Thermal correlation of the spin-½ Ising model in a tilted field on the chain with third neighbours at T = 4

The infinite chain with third neighbours has a site at each integer. Sites that differ by 1 share a bond of type 1, and those that differ by 3 share a bond of type 2. Each site has Pauli matrices X, Y, Z, and H is the sum of −ZᵢZⱼ over bonds of type 1, (1/2) ZᵢZⱼ over bonds of type 2 and −2 Xᵢ − Zᵢ over sites. Bound ⟨Z₁Z₂⟩, where spin 1 is on the site at 0 and spin 2 is on the site at 1, in any equilibrium state at temperature T = 4 that has all of H's symmetries.

Bounds are rounded outwards (lower ones down, upper ones up), unless marked "about". Gaps come from the printed numbers.

In equilibrium no local operator a can lower the free energy, which gives the energy–entropy balance ⟨a†[H,a]⟩/T ≥ ⟨a†a⟩ ln(⟨a†a⟩/⟨aa†⟩). The right side is convex, and so at least its tangent (1 + t)⟨a†a⟩ − c⟨aa†⟩ whenever c ≥ eᵗ.

Let spins 3, 4, 5, 6, 7 and 8 be those at positions −1, 3, −3, 2, 4 and −2. Then [H, X₁] = −2iY₁Z₂ − 2iY₁Z₃ + iY₁Z₄ + iY₁Z₅ − 2iY₁ and [H, Z₁] = 4iY₁, and so on. Symmetry, with complex conjugation, reduces the averages needed below to m₁ = ⟨Z₁Z₂⟩, m₂ = ⟨Z₁⟩, m₃ = ⟨X₁Z₂⟩, m₄ = ⟨Y₁Y₂⟩, m₅ = ⟨Z₁Z₄⟩, m₆ = ⟨X₁Z₂Z₃⟩, m₇ = ⟨X₁Z₂Z₅⟩, m₈ = ⟨X₁Z₂Z₄⟩, m₉ = ⟨X₁X₂⟩, m₁₀ = ⟨Z₂Z₃⟩, m₁₁ = ⟨Z₂Z₅⟩, m₁₂ = ⟨X₁⟩, m₁₃ = ⟨Z₁Z₂Z₃⟩, m₁₄ = ⟨Z₁Z₂Z₅⟩ and m₁₅ = ⟨Z₁Z₂Z₄⟩. Each inequality is scaled to whole numbers.

For a lower bound:
a = X₂ + X₁ − Y₁Y₂ − Z₁Z₂ has ⟨a†a⟩ = 4, ⟨aa†⟩ = 4 and ⟨a†[H,a]⟩ = 12m₁ + 8m₂ + 8m₃ − 4m₄ − 8m₅ + 8m₆ − 4m₇ − 4m₈, and with t = 0, c = 1 gives 3m₁ + 2m₂ + 2m₃ − m₄ − 2m₅ + 2m₆ − m₇ − m₈ ≥ 0.
a = X₂ − X₁ − iY₁Z₂ + iZ₁Y₂ has ⟨a†a⟩ = 4 − 4m₁ − 4m₄ − 4m₉, ⟨aa†⟩ = 4 + 4m₁ + 4m₄ − 4m₉ and ⟨a†[H,a]⟩ = −8 + 16m₁ + 8m₄ − 8m₅ + 8m₉ − 4m₁₀ + 4m₁₁, and with t = 1/8, c = 17/15 gives −59 + 391m₁ + 331m₄ − 60m₅ + 59m₉ − 30m₁₀ + 30m₁₁ ≥ 0.
a = X₂ + X₁ + iY₁Z₂ − Z₁Z₂ has ⟨a†a⟩ = 4 − 2m₁ + 2m₄ + 2m₉ − 2m₁₂, ⟨aa†⟩ = 4 + 2m₁ − 2m₄ + 2m₉ + 2m₁₂ and ⟨a†[H,a]⟩ = −12 + 20m₁ + 2m₂ + 4m₃ − 12m₄ − 6m₅ + 4m₆ − 2m₇ − 2m₈ − 12m₉ − 2m₁₀ + 2m₁₁ + 20m₁₂, and with t = −1/4, c = 11/14 gives −40 + 113m₁ + 7m₂ + 14m₃ − 85m₄ − 21m₅ + 14m₆ − 7m₇ − 7m₈ − 41m₉ − 7m₁₀ + 7m₁₁ + 113m₁₂ ≥ 0.
The positive operator (1 − Z₄)(1 − Z₁) gives 1 − 2m₂ + m₅ ≥ 0.
Stationarity, ⟨[H, Y₁Z₂]⟩ = 0, gives 4m₁ − 2m₃ − 4m₄ − 2m₆ + m₇ + m₈ − 2m₁₂ = 0.
Added with weights 88, 2, 2, 95, 101, these make −103 + 1676m₁ + 2m₃ − 243m₅ + 2m₆ − m₇ − m₈ + 36m₉ − 74m₁₀ + 74m₁₁ + 24m₁₂ ≥ 0. As no m exceeds 1 in size, m₁ ≥ −177/838, about −0.211.

For an upper bound:
a = X₂ + iY₂ − Z₁X₂ − iZ₁Y₂ has ⟨a†a⟩ = 4 + 4m₁ − 8m₂, ⟨aa†⟩ = 4 − 4m₁ and ⟨a†[H,a]⟩ = 8m₁ − 16m₃ − 8m₅ + 4m₁₀ − 4m₁₁ + 16m₁₂ − 8m₁₃ + 4m₁₄ + 4m₁₅, and with t = 1, c = 11/4 gives 3 − 17m₁ + 16m₂ − 4m₃ − 2m₅ + m₁₀ − m₁₁ + 4m₁₂ − 2m₁₃ + m₁₄ + m₁₅ ≥ 0.
a = −iY₂ − Z₂ + Z₁X₂ has ⟨a†a⟩ = 3 + 2m₁ + 2m₁₂, ⟨aa†⟩ = 3 − 2m₁ − 2m₁₂ and ⟨a†[H,a]⟩ = 12 + 12m₁ + 8m₂ + 2m₃ + 4m₄ − 4m₅ + 2m₆ − m₇ − m₈ + 2m₁₀ − 2m₁₁ + 14m₁₂, and with t = 3/2, c = 9/2 gives 36 − 44m₁ + 8m₂ + 2m₃ + 4m₄ − 4m₅ + 2m₆ − m₇ − m₈ + 2m₁₀ − 2m₁₁ − 42m₁₂ ≥ 0.
a = X₂ − iY₂ + Z₁X₂ − iZ₁Y₂ has ⟨a†a⟩ = 4 + 4m₁ + 8m₂, ⟨aa†⟩ = 4 − 4m₁ and ⟨a†[H,a]⟩ = 16 + 24m₁ + 32m₂ + 16m₃ − 8m₅ + 4m₁₀ − 4m₁₁ + 16m₁₂ + 8m₁₃ − 4m₁₄ − 4m₁₅, and with t = 3/2, c = 9/2 gives 12 − 22m₁ − 12m₂ + 4m₃ − 2m₅ + m₁₀ − m₁₁ + 4m₁₂ + 2m₁₃ − m₁₄ − m₁₅ ≥ 0.
The positive operator (1 − Z₂Z₄)(1 + Z₁Z₄) gives 1 − m₁ + m₅ − m₁₀ ≥ 0.
The positive operator (1 − Z₅)(1 − Z₂) gives 1 − 2m₂ + m₁₁ ≥ 0.
Added with weights 6, 1, 6, 14, 14, these make 154 − 292m₁ + 4m₂ + 2m₃ + 4m₄ − 14m₅ + 2m₆ − m₇ − m₈ + 6m₁₂ ≥ 0. As no m exceeds 1 in size, m₁ ≤ 47/73, about 0.644.

Imposing this for every a on k connected sites, at 12 equally spaced t up to ±1.375, with stationarity and positive density matrices on k + 1 sites, is a semidefinite program. Gaps are relative to a 14-site cluster's uncertified 0.24.
k | shapes of k sites | unknown averages | m₁ ≥ | m₁ ≤ | gap | time
1 | 1 | 10 | −0.219 | 0.974 | 497% | 0.2 s
2 | 2 | 70 | 0.108 | 0.431 | 135% | 0.4 s
3 | 4 | 545 | 0.187 | 0.311 | 52% | 18 s

At k = 3, the range is [−0.658, 0.577] without the balance inequalities, [0.182, 0.432] with only the negative t, [0.140, 0.315] with only the positive t, and [0.186, 0.323] with four t up to ±1.125. Leaving out stationarity gives [0.160, 0.338]. At other temperatures, with the t spaced to suit, it is [0.059, 0.072] at T = 16, [0.111, 0.157] at T = 8, [0.282, 0.433] at T = 2 and [0.360, 0.439] at T = 1.